Ground-state bootstrap of coupled anharmonic modes

On the whole of ℝ², with ħ = 1, H = p_x² + 0.5p_y² + V and
  V = −x² + 0.1x⁴ + 2y² + 0.1y⁴ + x − 0.1x²y² + 0.5y³.
Bound the ground energy E₀ on both sides.

Bounds, including derived ones, are rounded outwards (lower ones down, upper ones up). Widths, growth factors and percentages come from the printed numbers, and keep two significant digits.

The partial derivatives of V are
  V_x = 0.4x³ − 0.2xy² − 2x + 1
  V_y = −0.2x²y + 0.4y³ + 1.5y² + 4y
Stationarity, ⟨[H, O]⟩ = 0, gives
  O = xp_x: ⟨p_x²⟩ = 0.2⟨x⁴⟩ − 0.1⟨x²y²⟩ − ⟨x²⟩ + 0.5⟨x⟩
  O = yp_y: ⟨p_y²⟩ = −0.2⟨x²y²⟩ + 0.4⟨y⁴⟩ + 1.5⟨y³⟩ + 4⟨y²⟩
  O = p_x: 0.4⟨x³⟩ − 0.2⟨xy²⟩ − 2⟨x⟩ + 1 = 0
  O = p_y: −0.2⟨x²y⟩ + 0.4⟨y³⟩ + 1.5⟨y²⟩ + 4⟨y⟩ = 0
So E₀ = ⟨ε⟩, with ε = 0.3x⁴ − 0.3x²y² + 0.3y⁴ + 1.25y³ − 2x² + 4y² + 1.5x.

Every state has ⟨O†O⟩ ≥ 0, and the ground state also has ⟨O†[H, O]⟩ ≥ 0, as O cannot lower its energy. For O = ∂_x + W, with a polynomial W, these are ⟨P⟩ ≥ 0 and ⟨N⟩ ≥ 0, where
  P = 0.5xV_x + W² − W_x, N = ½V_xx − 2WV_x + W_x² + 0.5W_y², and likewise in the other variables, with their own ⟨p²⟩ from above as the first term of P.

From below:
  O = ∂_x + 1.81 + 0.056x + 0.018y − 0.31x² + 0.158y²: P₁ = 0.2961x⁴ − 0.19796x²y² + 0.024964y⁴ − 0.03472x³ − 0.01116x²y + 0.017696xy² + 0.005688y³ − 2.119064x² + 0.002016xy + 0.572284y² + 1.32272x + 0.06516y + 3.2201
  O = ∂_y + 0.133 + 0.001x + 1.69y + 0.007x² + 0.279y²: P₂ = 0.000049x⁴ − 0.196094x²y² + 0.477841y⁴ + 0.000014x³ + 0.02366x²y + 0.000558xy² + 2.44302y³ + 0.001863x² + 0.00338xy + 6.930314y² + 0.000266x − 0.10846y − 1.672311
  ε − P₁ − 0.5P₂ = 0.0038755x⁴ − 0.003993x²y² + 0.0361155y⁴ + 0.034713x³ − 0.00067x²y − 0.017975xy² + 0.022802y³ + 0.1181325x² − 0.003706xy − 0.037441y² + 0.177147x − 0.01093y − 2.3839445
This equals −2.487 + vᵀGv, where the positive pivots of G's Gaussian elimination show that it is a sum of squares:
  v = (y², x², y, x, 1), G = [0.0361155, −0.0019965, 0.011401, −0.0089875, −0.021; −0.0019965, 0.0038755, −0.000335, 0.0173565, 0.019; 0.011401, −0.000335, 0.004559, −0.001853, −0.005465; −0.0089875, 0.0173565, −0.001853, 0.0801325, 0.0885735; −0.021, 0.019, −0.005465, 0.0885735, 0.1030555], pivots ≈ 0.036, 0.0038, 9.4×10⁻⁴, 0.0023, 0.0012
Hence E₀ ≥ −2.487.

From above:
  O = ∂_x + x − 0.2y: N₃ = −0.8x⁴ + 0.16x³y + 0.4x²y² − 0.08xy³ + 4.6x² − 0.8xy − 0.1y² − 2x + 0.4y + 0.02
  O = ∂_y − 0.2x + 1.9y: N₄ = −0.08x³y + 0.76x²y² + 0.16xy³ − 1.52y⁴ + 0.6xy² − 5.7y³ − 0.1x² + 1.6xy − 14.6y² + 1.5y + 3.845
  −ε − 0.45N₃ − 0.33N₄ − 0.28V_x + 0.31V_y = 0.06x⁴ − 0.0456x³y − 0.1308x²y² − 0.0168xy³ + 0.2016y⁴ − 0.112x³ − 0.062x²y − 0.142xy² + 0.755y³ − 0.037x² − 0.168xy + 1.328y² − 0.04x + 0.565y − 1.55785
This equals −2 + vᵀGv:
  v = (y², xy, x², y, x, 1), G = [0.2016, −0.0084, −0.083, 0.3775, 0.034, 0.15; −0.0084, 0.0352, −0.0228, −0.105, 0.05, −0.006; −0.083, −0.0228, 0.06, −0.081, −0.056, −0.077; 0.3775, −0.105, −0.081, 1.028, −0.078, 0.2825; 0.034, 0.05, −0.056, −0.078, 0.117, −0.02; 0.15, −0.006, −0.077, 0.2825, −0.02, 0.44215], pivots ≈ 0.20, 0.035, 0.0060, 0.084, 0.033, 0.21
Hence E₀ ≤ 2.

Give weight 1 to x and y and weight 2 to each momentum. Both conditions, for all O up to a total weight, and stationarity, for products of two such O, form a semidefinite program in the moments. Its least and greatest ⟨H⟩ bound E₀, and its duals are checked exactly. The width between the bounds is relative to the zero-point energy, E₀ − min V ≈ 2.38.

constraints | free moments | lower | upper | width | seconds
⟨V⟩ with position moments only | 14 | −4.8496 | none | — | 0.01
weight 2, without ⟨O†[H, O]⟩ ≥ 0 | 11 | −2.483 | none | — | 0.02
weight 2 (8 operators) | 17 | −2.483 | 1.17 | 1.5 | 0.03
weight 3 (16 operators) | 35 | −2.47219 | 0.01 | 1.0 | 0.1
weight 4 (30 operators) | 52 | −2.471877 | −2.398 | 0.031 | 0.5
weight 5 (50 operators) | 85 | −2.47186595 | −2.4718640 | 8.2×10⁻⁷ | 2
weight 6 (80 operators) | 115 | −2.47186516 | −2.47186514 | 8.4×10⁻⁹ | 11

Trial states give E₀ ≤ −2.4688 (Hartree product) and E₀ ≤ −2.47186515 (44 oscillator states a variable). The bootstrap's upper bound passes the first at weight 5.

With constraints left out at weight 5, each bound's distance from the opposite end of the best interval, [−2.47186516, −2.47186515], grows by the factor in brackets:

restriction | lower | upper
momenta appear in no product | −2.471939 (×92) | 1.09 (×3.1×10⁶)
no product of two momenta | −2.4718684 (×4.1) | −2.386 (×74000)
⟨O†[H, O]⟩ ≥ 0 only to weight 4, stationarity kept | −2.471877 (×15) | −2.398 (×64000)
⟨O†O⟩ only to weight 4 | −2.4718673 (×2.7) | −2.47097 (×770)
no O of weight 5 acts on y | −2.4718676 (×3.1) | −2.47112 (×640)

The same constraints bound other means. The further columns are uncertified.

mean of | certified at weight 5 | a loose optimum at weight 2, without ⟨O†[H, O]⟩ ≥ 0 | Hartree product state
x | [−2.28756, −2.28754] | −2.29 | −2.29
y | [−0.15142, −0.15141] | −0.16 | −0.15
x² | [5.58428, 5.58431] | 5.58 | 5.58
y² | [0.33214, 0.33215] | 0.34 | 0.33
xy | [0.35546, 0.35547] | 0.36 | 0.34
x⁴ | [38.29022, 38.29041] | 38.28 | 38.23
p_x² | [0.73822, 0.73824] | 0.74 | 0.74

The covariance of x and y is in [0.009077, 0.009114], so they are correlated. The variance of y is at least 0.309, so the dipole sum rule makes its polarizability at least 4 × 0.309² ≥ 0.381. A Gaussian with variances 0.33 and 0.3, centred at (−2.3, −0.15), gives E₀ ≤ −2.4415, above the best upper bound by 1.3% of the zero-point energy.